Bounds on the spin states of an octahedral d⁷ complex

The cluster has seven orbitals and 11 electrons, with model parameters in eV:
- ion A: orbitals xz, yz, xy, z² and x²−y² at ε = −12.8, with z² and x²−y² raised by 1.5; U = 4, J = 0.8
- ligand L: orbitals z² and x²−y² at ε = 0; no interaction
Each atom has Σ εᵢnᵢ + U Σ nᵢ↑nᵢ↓, plus Kanamori's (U − 5J/2)nᵢnⱼ − 2J Sᵢ·Sⱼ + J(c†ᵢ↑c†ᵢ↓cⱼ↓cⱼ↑ + h.c.) for each pair of its orbitals. The hopping −t Σσ (c†ᵢσ cⱼσ + h.c.) has t = 1.36 for A(z²)–L(z²) and A(x²−y²)–L(x²−y²). Ligand orbitals are named after the d orbitals whose symmetry they share.

E(S) is this finite model's lowest energy with total spin S, measured from −41.8 eV, the rounded minimum without hopping. Which spin is lowest, and how much of the Hilbert space does a proof need?

Bounds are rounded outwards (lower ones down, upper ones up, after a tiny safety margin that can shift even round values). Unless stated otherwise, differences and percentages come from the printed numbers, and those marked ≤ are rounded up.

Write n(s) for an atom with n electrons and spin s. The atomic multiplets used below are
- A: 7(3/2) at −41.8; 7(1/2) at −40.485, −37.9 and −35.115; 8(1) at −37.8 and −36.3; 8(0) at −36.2, −35.429, −33.2 and −29.971; 9(1/2) at −30.7 and −29.2; 10(0) at −22
- L: 0 for any filling

Sort the states of spin S into classes by the multiplet on each atom. If a state's parts have lengths xₖ, then ⟨H⟩ ≥ Σ fₖxₖ² − 2Σ τₖₗxₖxₗ, where fₖ is class k's atomic energy and τₖₗ, for l < k, is the norm of the hopping between two classes. So this comparison matrix's lowest eigenvalue bounds E(S) from below. H also conserves the parity of the electron count in each of {A(z²), L(z²)}, {A(x²−y²), L(x²−y²)}, A(xz), A(yz) and A(xy), so each parity sector can have its own matrix, and E(S) is at least the least of their bounds. Numerically a lowest state lies in (odd, even, even, even, even) for S = 1/2 and (odd, odd, even, odd, even) for S = 3/2. There the matrix has 11 classes for S = 1/2 and three classes for S = 3/2.

class | A L | f | τ to earlier rows, S = 1/2 | τ to earlier rows, S = 3/2 | x² at the bound, S = 3/2 | true weight
1 | 7(3/2) 4(0) | 0 | no such state | – | 0.901 | 0.901
2 | 7(1/2) 4(0) | 1.315 | – | no such state | – | –
3 | 7(1/2) 4(0) | 3.9 | – | no such state | – | –
4 | 8(1) 3(1/2) | 4 | 1.60 to 2 | no such state | – | –
5 | 8(1) 3(1/2) | 5.5 | no such state | 1.92 to 1 | 0.097 | 0.097
6 | 8(0) 3(1/2) | 5.6 | 1.31 to 2 | no such state | – | –
7 | 8(0) 3(1/2) | 6.371 | 0.995 to 2 | no such state | – | –
8 | 7(1/2) 4(0) | 6.685 | 0.446 to 4, 0.364 to 6, 0.274 to 7 | no such state | – | –
9 | 8(0) 3(1/2) | 8.6 | 1.36 to 3 | no such state | – | –
10 | 9(1/2) 2(0) | 11.1 | 2.04 to 4, 1.36 to 6, 1.08 to 7 | no such state | – | –
11 | 9(1/2) 2(1) | 11.1 | 0.680 to 4, 1.67 to 6, 1.08 to 7 | no such state | – | –
12 | 8(0) 3(1/2) | 11.829 | 0.0258 to 2, 1.31 to 8, 0.459 to 10, 0.459 to 11 | no such state | – | –
13 | 9(1/2) 2(1) | 12.6 | no such state | 1.92 to 5 | 0.002 | 0.002
14 | 10(0) 1(1/2) | 19.8 | 1.67 to 10, 1.67 to 11 | no such state | – | –

With their entries unrounded, the matrices' lowest eigenvalues are at least −0.0670 and −0.6321. Next, keep all states below a cut in f. Alone they give an upper bound. Keeping their coupling to the rest, whose own block is replaced by floors from its comparison matrix, gives a lower bound. For S = 3/2 the cuts keep 3, 9, 24, 30 and 35 of 35 states. The last row is a verified diagonalization, and the others took 0.2 s in all.

method | E(1/2) | E(3/2)
classes by charge alone | ≥ −0.240 | ≥ −0.821
classes by multiplet | ≥ −0.067 | ≥ −0.633
classes by multiplet and parity | ≥ −0.067 | ≥ −0.633
cut at 1 eV | ≥ −0.067 | [−0.633, 0.001]
cut at 3 eV | [−0.067, 1.315] | [−0.633, 0.001]
cut at 6 eV | [−0.067, 0.296] | [−0.633, −0.605]
cut at 10 eV | [0.001, 0.161] | [−0.633, −0.605]
cut at 16 eV | [0.009, 0.014] | [−0.633, −0.632]
all states | [0.0098, 0.0099] | [−0.6321, −0.6320]

For S = 3/2 the multiplet bound in the sector shown is tight to 10⁻⁶ eV before rounding. The ground state is a quartet, and the doublet is 641.8 to 642.0 meV higher. Given its upper bound, the rows down to classes by charge alone already exclude the other spin shown.

With every hopping scaled, the bound by multiplet and parity and a numerical eigenvector give these brackets.

factor | E(1/2) | E(3/2) | width/|E(3/2)|
0.25 | [1.21855, 1.21910] | [−0.04186, −0.04185] | ≤0.03%
0.5 | [0.9396, 0.9472] | [−0.16536, −0.16535] | ≤0.01%
1.5 | [−1.502, −1.265] | [−1.33446, −1.33445] | ≤0.01%
2 | [−3.208, −2.746] | [−2.20622, −2.20621] | ≤0.01%